Is there a gap in a qubit chain with the moves 001 ↔ 101 and 011 ↔ 100?

Each site of an infinite chain has the states |0⟩, |1⟩, and H = Σhᵢ, where hᵢ acts on 3 consecutive sites as P₁ + P₂ + 2P₃, with orthogonal projectors on
P₁: |001⟩ − 2|101⟩
P₂: |011⟩ − 2|100⟩
P₃: |111⟩
Bound Δ, the infimum of the positive spectrum over all finite defects and domain walls between zero-energy states.

All bounds are rounded outwards (lower ones down, upper ones up). The percentage width comes from the printed bounds, as does the percentage after “at least”, which is rounded down.

Up to period 3, the repeating pattern on which no term acts is 0.

Upper bounds. H maps a finite defect in such patterns only to other shapes and positions of it, and any positive level among these is at least Δ (z is the Bloch phase per step, tried at ±1). A search of hundreds of defects for low levels gave this example:
- …000 111111 000… reaches more than 1000 shapes. Keeping 3, 10, 40, 200, 1000 of them, always adding the narrowest neighbour (widths up to 7, 7, 7, 9, 11), and minimizing ⟨H²⟩/⟨H⟩, which ignores zero modes, gives Δ ≤ 5.88, 0.589, 0.418, 0.386, 0.3815, the last at z = 1.

On 4 sites, h₁+h₂ splits the strings on which it acts into connected classes:
0001 0101 (and 2 more with this spectrum): [[1,−2], [−2,4]]/5, eigenvalues 0, 1
0011 0100 1011 1100: [[2,−2,−2,0], [−2,4,0,0], [−2,0,5,−2], [0,0,−2,4]]/5, characteristic polynomial x(x − 1)(5x² − 10x + 4), eigenvalues 0, (5 − √5)/5, 1, (5 + √5)/5
0111 1001 1101: [[11,−2,0], [−2,5,−2], [0,−2,4]]/5, characteristic polynomial 25x³ − 100x² + 111x − 32, eigenvalues 0.451, 1.22, 2.33
1110: 2
1111: 4

On 5 sites, h₁+h₂+h₃ has these classes:
the 10 strings connected to 00001: eigenvalues 0.0157, 0.374, 0.787, 0.843, …
00010 01010: [[1,−2], [−2,4]]/5, eigenvalues 0, 1
the 10 strings connected to 00011: eigenvalues 0.0128, 0.416, 0.552, 0.863, …
00110 01000 10110 11000: [[2,−2,−2,0], [−2,4,0,0], [−2,0,5,−2], [0,0,−2,4]]/5, characteristic polynomial x(x − 1)(5x² − 10x + 4), eigenvalues 0, (5 − √5)/5, 1, (5 + √5)/5
01110 10010 11010: [[11,−2,0], [−2,5,−2], [0,−2,4]]/5, characteristic polynomial 25x³ − 100x² + 111x − 32, eigenvalues 0.451, 1.22, 2.33
11110: 4
11111: 6

Lower bounds. Let εₘ be the least nonzero level of m consecutive terms with open ends. Terms more than 2 apart commute, so their products are ≥ 0, and ‖h‖ ≤ 2. Squaring the block and adding its translates, as Knabe did, then gives Δ ≥ (mεₘ − 2² × 2)/(m − 2), which no length below makes positive. More flexibly, a semidefinite program makes Σᵢⱼhᵢhⱼ/(m − |i − j|) − γΣhᵢ/m + Y⊗1 − 1⊗Y ≥ 0 on the block, where Y acts on the excited states of m − 1 terms, within each class of strings that they connect. Over all translates Y cancels and only distant products are missing, so H² ≥ γH and Δ ≥ γ.
m | largest matrix | εₘ ≥ | in the class of | unknowns in Y | γ | seconds
3 | 10 | 0.0127 | 00011 | 17 | fails (≈ −0.97) | 0.02
4 | 21 | 0.0127 | 000110 | 125 | fails (≈ −0.88) | 0.03
5 | 42 | 0.0158 | 0000010 | 553 | 0.352 | 0.1
6 | 85 | 0.0175 | 00000010 | 2249 | 0.3719 | 2
7 | 170 | 0.0175 | 000000010 | – | not run | 0.03
8 | 341 | 0.0176 | 0000000010 | – | not run | 0.1

What mattered at m = 5. Each version of that inequality is limited by a worst block state (uncertified), whose products at distance 0, 1, … add up to about the best γ, in units of its energy. With Y = 0 it has <1, 50, <1, 50, ≈0% of its energy on successive terms, whereas Y forces equal shares.
version | % of its energy in the leading parts of h | products by distance | γ
Y = 0 | P₁: 90, P₂: 10, the rest: <1 | 1.000, −0.011, −1.625, 0.002, ≈0 | none
no products beyond distance 2 | P₂: 76, P₁: 24, the rest: <1 | 1.001, −0.281, −0.557 | 0.163
full | P₂: 90, P₁: 10, the rest: <1 | 1.002, −0.151, −0.594, 0.080, 0.016 | 0.352

So 0.3719 ≤ Δ ≤ 0.3815, a width of 2.5% of the upper bound. The level ε₈ ≤ 0.0177, with <1, ≈0, 6, <1, 53, <1, 41, ≈0% of its energy on successive terms, lies at least 95% below Δ: the ends put it inside the bulk gap.